Josephson array at offset charge 1/5 on the chain with third neighbours: moment bootstrap

On the infinite chain with third neighbours (short bonds join i to i + 1, and long bonds i to i + 3), each site has a phase θ and an integer charge n = −i∂/∂θ. A site has 2 short bonds and 2 long bonds. With ν = n − 1/5 and θ_ij = θ_i − θ_j,
H = ½ Σ ν_i² − (1/8) Σ_short cos θ_ij − (1/16) Σ_long cos θ_ij.
Bound the ground-state energy per site, e.

Bounds and proved ranges are rounded outwards (lower ends down, upper ends up). Gaps come from the rounded bounds.

A first lower bound is an uncertainty relation. Let C + iS = (1/8) Σ_short exp i(θ − θ_j) + (1/16) Σ_long exp i(θ − θ_j) around a site, so that C² + S² ≤ 9/64. For A = ν − i(0.8)S, A†A ≥ 0 reads ν² ≥ 0.8C − 0.64S². A site's energy is at least ½ν² − ½C ≥ 0.32C² − 0.1C − 0.045, so e ≥ −0.053. Using instead ν² ≥ 0.04 and C ≤ 3/8 gives −0.1675.

Trial states give the upper bounds 0.02 from mean-field theory, which has n = 0; 0.01360 from a product of clusters of 4 sites; 0.01511, 0.01055, 0.00980 and 0.00975 from matrix-product states of bond dimension 2, 4, 8 and 12.

The bootstrap works with the moments of a large periodic lattice's ground state, which stays a ground state when averaged over the space group, complex conjugation and the global phase. Let 1 be a neighbour of site 0 across a short bond and 2 be a neighbour across a long bond, with a prime for another such neighbour, and average over the choices. Products are Weyl-ordered. Then
e = ½⟨ν²⟩ − (1/8)⟨cos(θ₀ − θ₁)⟩ − (1/16)⟨cos(θ₀ − θ₂)⟩.
Minimizing this under constraints that the ground state obeys gives a lower bound. For any operators O, the matrix ⟨O†O′⟩ is positive (positivity), and ⟨[H, O]⟩ = 0 (stationarity). As no O can lower the energy, the matrix G(O, O′) = ½⟨O†[H, O′] + O′†[H, O]⟩ is positive too (stability). For example,
⟨[H, ν₀ exp i(θ₀ − θ₁)]⟩ = −1/16 − (1/16)⟨cos(θ₁ − θ₁′)⟩ − (1/16)⟨cos(θ₁ − θ₂)⟩ − ⟨ν₀ν₁ cos(θ₀ − θ₁)⟩ + ⟨ν₀² cos(θ₀ − θ₁)⟩ + (1/16)⟨cos(2θ₀ − 2θ₁)⟩ + (1/16)⟨cos(2θ₀ − θ₁ − θ₁′)⟩ + (1/16)⟨cos(2θ₀ − θ₁ − θ₂)⟩ = 0
⟨[H, ν₀ exp i(θ₀ − θ₂)]⟩ = −1/32 − (1/8)⟨cos(θ₁ − θ₂)⟩ − (1/32)⟨cos(θ₂ − θ₂′)⟩ − ⟨ν₀ν₂ cos(θ₀ − θ₂)⟩ + ⟨ν₀² cos(θ₀ − θ₂)⟩ + (1/32)⟨cos(2θ₀ − 2θ₂)⟩ + (1/8)⟨cos(2θ₀ − θ₁ − θ₂)⟩ + (1/32)⟨cos(2θ₀ − θ₂ − θ₂′)⟩ = 0
G(exp(iθ), exp(iθ)) = 1/2 + ⟨ν⟩
G(exp(−iθ), exp(−iθ)) = 1/2 − ⟨ν⟩
G(exp i(θ₀ − θ₁), exp i(θ₀ − θ₁)) = 1

The first rung is positivity for the operators 1, ν₀, and ν_j and exp ±iθ_0j for the 4 neighbours j of site 0. Later rungs add stationarity and stability, which grow with the moments in use, and these groups of operators (not counting any that the first rung has):
phases (29 operators): exp iθ within five steps
far (30 operators): ν and exp iθ_ij on bonds with an end within one step
two-step (24 operators): exp iθ_ik for two-step paths ijk that contain site 0
doubles (44 operators): exp 2iθ_ij on bonds at site 0, and exp ±i(θ_ji + θ_jk) for paths ijk that contain site 0
kicks (52 operators): exp iθ_i times 1, ν_i, ν_j or exp iθ_ij, and adjoints, on the same bonds
currents (16 operators): ν_i exp ±iθ_ij there
integers: ⟨O†N(N − 1)O′⟩ is positive for phase factors O, as N = n₀ or n₀ + n_j is a whole number
Each dual certificate is checked in interval arithmetic. Its residual is controlled by a priori bounds from ⟨ν²⟩ ≤ 0.42, which holds because e is at most the energy of n = 0.

Each row keeps the earlier constraints. Where there was a choice, the first column shows the gap that each candidate would leave, and the best was taken. Gaps to 0.00975 are relative to the best trial state's gain over the state n = 0, which is 0.02 − 0.00975 = 0.01025.
gap if added | added | moments | largest matrix | e ≥ | gap | seconds (other candidates excluded)
– | first rung | 26 | 14 | −0.03777 | 464% | 0.02
phases 464%, far 437%, two-step 351%, doubles 326%, kicks 250%, currents 252%, integers 320%, stationarity 464%, stability 464% | kicks | 109 | 26 | −0.01587 | 250% | 0.07
phases 247%, far 250%, two-step 243%, doubles 250%, currents 250%, integers 72%, stationarity 244%, stability 250% | integers | 184 | 26 | 0.00238 | 72% | 0.1
phases 71%, far 72%, two-step 66%, doubles 70%, currents 65%, stationarity 66%, stability 72% | currents | 188 | 30 | 0.00304 | 65% | 0.1
phases 64%, far 56%, two-step 38%, doubles 50%, stationarity 58%, stability 65% | two-step | 563 | 54 | 0.00586 | 38% | 0.5
phases 38%, far 36%, doubles 26%, stationarity 32%, stability 38% | doubles | 932 | 98 | 0.00713 | 26% | 1
phases 26%, far 24%, stationarity 19%, stability 26% | stationarity | 932 | 98 | 0.00776 | 19% | 1
phases 19%, far 18%, stability 19% | far | 1209 | 128 | 0.00791 | 18% | 2
phases 18%, stability 18% | phases | 1302 | 128 | 0.00791 | 18% | 3
– | stability | 1552 | 128 | 0.00791 | 18% | 4
The last rung has 112 stationarity equations. Its gap is 206% without integers, 50% without currents, 34% without two-step, 29% without doubles, 24% without stationarity, 19% without far and still 18% without any one of kicks, stability or phases.

Some optimal moments of the first and last rungs follow. They are uncertified, and quantities at an optimum use their unrounded values. Extremizing a moment on the last rung, with the energy held below the best trial state's, proves a range for it. A dash marks a first-rung moment that isn't in e, or a range that wasn't calculated.
moment | first rung | last rung | proved range
⟨ν⟩ | – | −0.191 | −0.206 to −0.150
⟨ν²⟩ | 0.058 | 0.078 | 0.059 to 0.107
⟨cos(θ₀ − θ₁)⟩ | 0.36 | 0.18 | 0.12 to 0.25
⟨cos(θ₀ − θ₂)⟩ | 0.352 | 0.133 | –
⟨ν₀ν₁⟩ | – | 0.025 | –
⟨cos(2θ₀ − 2θ₁)⟩ | – | 0.001 | –
The bounds leave open whether the mean charge ⟨n⟩ = ⟨ν⟩ + 1/5 is exactly 0. In all, 0.00791 ≤ e ≤ 0.00975. Fitted to the last rung's moments, the operator A ≈ ν₀ + 0.19 − 0.14i Σ_short sin θ_0j − 0.087i Σ_long sin θ_0j + 0.01i Σ_short sin 2θ_0j + 0.006i Σ_long sin 2θ_0j has ⟨A†A⟩ = 0.0034 before rounding, against 0.078 for its first term alone, so its square is a nearly tight constraint.

With kicks, integers, currents, two-step and doubles added, at other Josephson couplings:
factor | e ≥ | trial state's e | ⟨ν⟩
1/4 | 0.0193823 | 0.0193881 | −0.20003 to −0.19992
1/2 | 0.01742 | 0.01754 | −0.2004 to −0.1983
2 | −0.058 | −0.035 | −0.24 to 0.14
4 | −0.261 | −0.232 | −0.24 to 0.23